An electron around a charged core in a spherical shell: local-energy bounds

In effective atomic units, H = −½∇² + 1/r acts in the 3D continuum region 0.5 < r < 2, with ψ = 0 on both walls. Bound E, the lowest level with ℓ = 0, from both sides. Levels are counted within that sector.

Bounds, including intermediate ones, are rounded outwards (lower ones down, upper ones up). Gaps and shortfalls come from the printed numbers.

Since 1/r ≥ 0.5, and the lowest level without it is at least 2.193, E ≥ 2.693.

Put r = 0.5 + 1.5x and write the radial function as f(x)/r. On 0 < x < 1,
  Hf = [−(2 + 6x)f″ + 18f]/(9 + 27x).
The boundary conditions are f(0) = 0 and f(1) = 0. If f > 0 inside, E lies between the extremes of the local energy e = Hf/f (Barta). For e to stay finite, f needs f″(0) = 0 and f″(1) = 0.

Degree 4 allows:
  f = x(1 − x)(1 + x − x²) = x − 2x³ + x⁴,
  f′ = 1 − 6x² + 4x³,
  f″ = −12x + 12x²,
  (9 + 27x)·Hf = 42x + 48x² − 108x³ + 18x⁴,
  e = (14 + 30x − 6x²)/(3 + 12x + 6x² − 9x³).
Expand both polynomials in x^j(1 − x)^(3 − j):
j | numerator | denominator | ratio
0 | 14 | 3 | 4.67
1 | 72 | 21 | 3.43
2 | 96 | 39 | 2.46
3 | 38 | 12 | 3.17
The denominators are positive, so f has no other zero and e is a weighted mean of the ratios. Rows 2 and 0 prove 2.46 ≤ E ≤ 4.67.

Degree 6 does better:
  f = x(1 − x)(7 + 7x + 2x² − 13x³ + 5x⁴) = 7x − 5x³ − 15x⁴ + 18x⁵ − 5x⁶,
  f′ = 7 − 15x² − 60x³ + 90x⁴ − 30x⁵,
  f″ = −30x − 180x² + 360x³ − 150x⁴,
  (9 + 27x)·Hf = 186x + 540x² + 270x³ − 2130x⁴ + 1224x⁵ − 90x⁶,
  e = (62 + 242x + 332x² − 378x³ + 30x⁴)/(21 + 84x + 69x² − 21x³ − 102x⁴ + 45x⁵).
Expand both polynomials in x^j(1 − x)^(5 − j):
j | numerator | denominator | ratio
0 | 62 | 21 | 2.952
1 | 552 | 189 | 2.921
2 | 1920 | 615 | 3.122
3 | 2690 | 900 | 2.989
4 | 1548 | 504 | 3.071
5 | 288 | 96 | 3.000
Rows 1 and 2, rounded outwards, prove 2.920 ≤ E ≤ 3.122. Subdivision sharpens that to 2.949 ≤ E ≤ 3.037, with e least near x = 0.02.

The next level in the sector is Δ ≈ 6.64 higher. Polynomials fitted to flatten e about a numerical solution's energy, checked exactly, give:
degree | lower | upper | gap/Δ | seconds
6 | 3.018 | 3.046 | 0.0042 | 0.007
8 | 3.022 | 3.038 | 0.0024 | 0.009
10 | 3.0293 | 3.0310 | 2.6e-4 | 0.01
12 | 3.03000 | 3.03020 | 3.0e-5 | 0.01
15 | 3.0300960 | 3.0301038 | 1.2e-6 | 0.02
18 | 3.03009968 | 3.03009999 | 4.7e-8 | 0.03

At E ≈ 3.030 the eigenfunction's series begins x − 0.773x³ − 2.25x⁴ + 4.23x⁵, and f/7 begins x − 0.714x³ − 2.14x⁴ + 2.57x⁵. The printed f of degree 6 has ⟨r⟩ ≈ 1.266, against 1.266 for the eigenfunction (both uncertified). Its bounds are 0.013 Δ apart, while its mean energy is only 2.1e-6 Δ above E (from unrounded values). The comparison bound falls short of the best upper bound by 0.051 Δ (potential's minimum).

Local-energy bounds on the lowest level at four values of ℓ:
ℓ | lower | upper
0 | 3.0300 | 3.0301
1 | 3.7426 | 3.7427
2 | 5.0727 | 5.0728
3 | 6.8902 | 6.8903
So E lies below every level of ℓ = 1, 2 and 3.